Barta's rule for the spin-1/2 XXZ model on a graph of six sites and six bonds

The bonds ⟨ij⟩ are 1–2, 1–3, 2–4, 3–5, 4–5, 4–6. H = Σ J [SᵢˣSⱼˣ + SᵢʸSⱼʸ + Δ SᵢᶻSⱼᶻ], in the sector whose total Sᶻ is N below its maximum. Does Barta's rule, that E₀ ≥ min Hψ/ψ for positive ψ, apply to the lowest level E₀ of the sector named? Enclose that level.
  (a) N = 3; J = 4; Δ = −1/2; even under the site swap (1 3)(2 5) and odd under ↑ ↔ ↓
  (b) N = 3; J = 4; Δ = 1; even under the site swap (1 3)(2 5) and odd under ↑ ↔ ↓

Bounds are rounded outwards (lower ones down, upper ones up). Percentages come from the rounded numbers as printed.

(a) The amplitudes (with their weights) are ψ₁ on ↓↓↓↑↑↑ (4), ψ₂ on ↓↓↑↓↑↑ (4), ψ₃ on ↓↓↑↑↓↑ (4), ψ₄ on ↓↑↓↓↑↑ (2), ψ₅ on ↓↑↓↑↑↓ (2), ψ₆ on ↓↑↑↓↓↑ (4). The weight w counts the configurations that share an amplitude, up to a sign. H is symmetric for the squared norm Σ wψ², and ⟨H⟩ = Σ wψ(Hψ)/Σ wψ². Now
  (Hψ)₁ = −ψ₁ + 2ψ₃ + 2ψ₄
  (Hψ)₂ = −2ψ₂ + 2ψ₃ + 2ψ₆
  (Hψ)₃ = 2ψ₁ + 2ψ₂ + 3ψ₃ + 2ψ₆
  (Hψ)₄ = 4ψ₁ + 2ψ₄ + 2ψ₅ + 4ψ₆
  (Hψ)₅ = 2ψ₄ − 4ψ₆
  (Hψ)₆ = 2ψ₂ + 2ψ₃ + 2ψ₄ − 2ψ₅
The rule needs every off-diagonal element of H to be negative or zero. Around ψ₃ → ψ₂ → ψ₆ → ψ₃ the elements are 2, 2, 2. An odd number are positive, and changing the signs of amplitudes keeps the elements' product. So they cannot all be made negative, and the rule does not apply.

For an upper bound, ψ = (−5, 3, 2, 9, −9, −8) has Hψ = (27, −18, −14, −52, 50, 46) and ⟨H⟩ = (−540 − 216 − 112 − 936 − 900 − 1472)/(100 + 36 + 16 + 162 + 162 + 256) = −348/61 ≤ −5.7049. Yet (1, 1, 1, 3, 1, 1) goes to (7, 2, 9, 16, 2, 8), from which the rule would give the false E₀ ≥ 2.

Making every off-diagonal element negative can only lower E₀, as replacing ψ by |ψ| shows, and then the rule holds. That matrix maps (6, 7, 5, 10, 10, 10) to (−36, −44, −31, −64, −60, −64), so E₀ ≥ −32/5 = −6.4. Completing squares keeps the signs:
  ⟨ψ|H + 6|ψ⟩ = 4(2ψ₂ + ψ₃ + ψ₆)² + (4/3)(ψ₄ + 3ψ₅ − 2ψ₆)² + (4/5)(5ψ₁ + 2ψ₃ + 2ψ₄)² + (4/33)(3ψ₃ + 8ψ₄ + 11ψ₆)² + (12/935)(−28ψ₃ + 17ψ₄)² + (300/17)ψ₃² ≥ 0,
so E₀ ≥ −6.

Hence −6 ≤ E₀ ≤ −5.7049, a gap of 6.3% of the trial energy's depth below the best unsymmetrized configuration (at −1). Numerically (uncertified) E₀ ≈ −5.7119, so the lower bound has 98% of the slack.

(b) Now
  (Hψ)₁ = 2ψ₁ + 2ψ₃ + 2ψ₄
  (Hψ)₂ = −2ψ₂ + 2ψ₃ + 2ψ₆
  (Hψ)₃ = 2ψ₁ + 2ψ₂ + 2ψ₆
  (Hψ)₄ = 4ψ₁ − 4ψ₄ + 2ψ₅ + 4ψ₆
  (Hψ)₅ = 2ψ₄ − 4ψ₆
  (Hψ)₆ = 2ψ₂ + 2ψ₃ + 2ψ₄ − 2ψ₅ − 6ψ₆
Around ψ₃ → ψ₂ → ψ₆ → ψ₃ the elements are 2, 2, 2, so again the rule does not apply.

For an upper bound, ψ = (−1, 1, 1, 5, −3, −5) has Hψ = (10, −10, −10, −50, 30, 50) and ⟨H⟩ = (−40 − 40 − 40 − 500 − 180 − 1000)/(4 + 4 + 4 + 50 + 18 + 100) = −10. Yet (3, 1, 1, 3, 1, 1) goes to (14, 2, 10, 6, 2, 2), from which the rule would give the false E₀ ≥ 2.

With its off-diagonal elements made negative, H maps (3, 4, 4, 12, 7, 12) to (−26, −40, −38, −122, −72, −126), so E₀ ≥ −21/2 = −10.5. Better,
  ⟨ψ|H + 10|ψ⟩ = 2(4ψ₂ + ψ₃ + ψ₆)² + (4/5)(ψ₄ + 5ψ₅ − 2ψ₆)² + (4/3)(6ψ₁ + ψ₃ + ψ₄)² + (2/15)(5ψ₃ + 8ψ₄ + 9ψ₆)² + (4/3)(−5ψ₃ + ψ₄)² ≥ 0,
so E₀ ≥ −10. The bounds meet, so E₀ = −10.